Heat-bath dynamics of the paths of a 3-state Markov chain

A doubly infinite sequence of the letters a, b, c is a stationary Markov chain, whose transition matrix is [[2,3,1], [3,1,2], [2,2,2]]/6. At rate 1 each site is redrawn given all the others. Bound the generator's gap Δ in equilibrium.

All bounds are rounded outwards (lower ones down, upper ones up). The percentage width comes from the printed bounds, as does the percentage after “at least”, which is rounded down.

Minus the generator is H = Σhᵢ, with projectors hᵢ = 1 − (conditional average over site i). In each context, with a dot for that site, the odds of a:b:c are
4:9:2 in a·a
6:3:2 in a·b
1:3:1 in a·c
6:3:4 in b·a
9:1:4 in b·b
3:2:4 in b·c
2:3:2 in c·a
3:1:2 in c·b
1:2:2 in c·c

Path coupling gives Δ ≥ κ if a one-site difference between two copies always heals faster, by κ, than it spreads. The difference heals at rate 1, and spreads at the total variation by which it shifts a neighbour's law. When the site beyond is a, b, c, that is:
difference | left | right | worst total
a/b | 18/55, 33/182, 11/42 | 24/65, 31/154, 17/45 | 349/495
a/c | 1/15, 16/117, 4/35 | 6/35, 5/33, 1/5 | 197/585
b/c | 19/55, 13/42, 3/10 | 18/91, 1/7, 8/45 | 2719/5005
So κ = 1 − 349/495 = 146/495.

H² is H plus anticommutators, and only nearby ones can be negative. They obey {hᵢ,hⱼ} ≥ −c(hᵢ + hⱼ), with c the largest canonical correlation below 1 between the two sites, given the rest. The leading cases, one for each nonzero value:
context | joint weights | c²
a··a | [[8,18,4], [18,9,12], [4,6,4]] | 0.118
a··b | [[12,6,4], [27,3,12], [6,2,4]] | 21175x² − 1500x + 9 = 0, x = 0.0642
a··c | [[4,12,4], [9,6,12], [2,4,4]] | 6875x² − 875x + 4 = 0, x = 0.123
b··a | [[12,27,6], [6,3,4], [8,12,8]] | 372645x² − 30538x + 216 = 0, x = 0.0741
b··b | [[18,9,6], [9,1,4], [12,4,8]] | 756756x² − 41045x + 324 = 0, x = 0.0446
b··c | [[6,18,6], [3,2,4], [4,8,8]] | 368550x² − 33115x + 216 = 0, x = 0.0828
c··a | [[4,9,2], [6,3,4], [4,6,4]] | 15925x² − 1608x + 12 = 0, x = 0.0929
c··b | [[6,3,2], [9,1,4], [6,2,4]] | 97020x² − 6017x + 54 = 0, x = 0.0511
c··c | [[2,6,2], [3,2,4], [2,4,4]] | 47250x² − 4975x + 36 = 0, x = 0.0975
So c ≤ 0.351: H² ≥ (1 − 2c)H gives Δ ≥ 0.298.

The transfer matrix on a, b, c is [[2,3,1], [3,1,2], [2,2,2]]/6. From (x − 1)(36x² + 6x − 1) = 0 its top eigenvalue is 1, with left vector (16, 14, 11) and right (1, 1, 1). So P(aa) = 16/123, P(ab) = 8/41, P(ac) = 8/123, P(ba) = 7/41, P(bb) = 7/123, P(bc) = 14/123, P(ca) = 11/123, P(cb) = 11/123, P(cc) = 11/123.

Upper bounds. A test function Σₓe^(ikx)uₓ gives Δ ≤ f/S, its Dirichlet form over its variance, per site. Below, [w] is 1 where the string w occurs and 0 elsewhere. For u = [b] at k = π, f sums probability × rate × |change|² over one direction of each move that contributes: a(b→a)a 4/41 × 4/15 × 1; a(b→a)b 4/123 × 6/11 × 1; a(b→a)c 8/123 × 1/5 × 1; a(c→b)a 8/369 × 3/5 × 1; a(c→b)b 8/369 × 3/11 × 1; a(c→b)c 8/369 × 3/5 × 1; b(b→a)a 7/246 × 6/13 × 1; b(b→a)b 7/738 × 9/14 × 1; b(b→a)c 7/369 × 1/3 × 1; b(c→b)a 14/369 × 3/13 × 1; b(c→b)b 14/369 × 1/14 × 1; b(c→b)c 14/369 × 2/9 × 1; c(b→a)a 11/246 × 2/7 × 1; c(b→a)b 11/738 × 1/2 × 1; c(b→a)c 11/369 × 1/5 × 1; c(c→b)a 11/369 × 3/7 × 1; c(c→b)b 11/369 × 1/6 × 1; c(c→b)c 11/369 × 2/5 × 1. S is the Fourier sum of the covariances at all distances. The best few distinct bounds from each length of string, with k the best multiple of π/2 or π/3 for each u:
u | mean | covariance at distance 0, 1, … | k | S | f | Δ ≤
[a] | 16/41 | 400/1681, −112/5043, 52/5043 | π | 368/1189 | 0.2144 | 0.693
[b] | 14/41 | 378/1681, −301/5043, 245/15129 | π | 462/1189 | 0.190 | 0.489
[a] − [b] | 2/41 | 1226/1681, −914/5043, 509/10086 | π | 1462/1189 | 0.621 | 0.506
[b] − [c] | 3/41 | 1016/1681, −314/5043, 137/5043 | π | 952/1189 | 0.540 | 0.675
[ab] | 8/41 | 264/1681, −64/1681, 18/1681 | π | 312/1189 | 559/2706 | 0.788
[ba] | 7/41 | 238/1681, −49/1681, 91/6724 | π | 280/1189 | 0.1928 | 0.819
[aba] | 4/41 | 148/1681, −16/1681, 25/1681 | π | 168/1189 | 0.143 | 1.02
[bab] | 7/82 | 525/6724, −49/6724, 189/13448 | π | 623/4756 | 0.1296 | 0.990
Optimizing u on 2, 3, 4, 5 sites (6, 18, 54, 162 parameters, 0.1 s) gives Δ ≤ 0.4764, 0.4747, 0.4747, 0.4747 at k = π.

Lower bounds. Let εₘ be the least nonzero level of m consecutive terms with the worst fixed boundary. Terms more than 1 apart commute, so their products are ≥ 0, and ‖h‖ ≤ 1. Squaring the block and adding its translates, as Knabe did, then gives Δ ≥ (mεₘ − 1)/(m − 1). Gosset and Mozgunov's weights j(m + 1 − j) on the terms give (35/32)(ε₅ − 1/7) at m = 5. A semidefinite program also finds a γ for which H² − γH splits into positive m-term pieces and positive distant products, so Δ ≥ γ.
m | largest matrix | εₘ ≥ | that boundary | Knabe | Gosset–Mozgunov | unknowns in the program | γ | seconds
2 | 9 | 0.6499 | a…c | 0.2998 | 0.2998 | 27 | 0.454 | 0.03
3 | 27 | 0.5842 | a…c | 0.3763 | 0.394 | 324 | 0.4726 | 0.1
4 | 81 | 0.5479 | a…c | 0.3972 | 0.414 | – | not run | 0.03
5 | 243 | 0.5275 | a…c | 0.409 | 0.420 | – | not run | 0.2

So 0.4726 ≤ Δ ≤ 0.4747, a width of 0.44% of the upper bound. The level ε₅ exceeds Δ by at least 11%.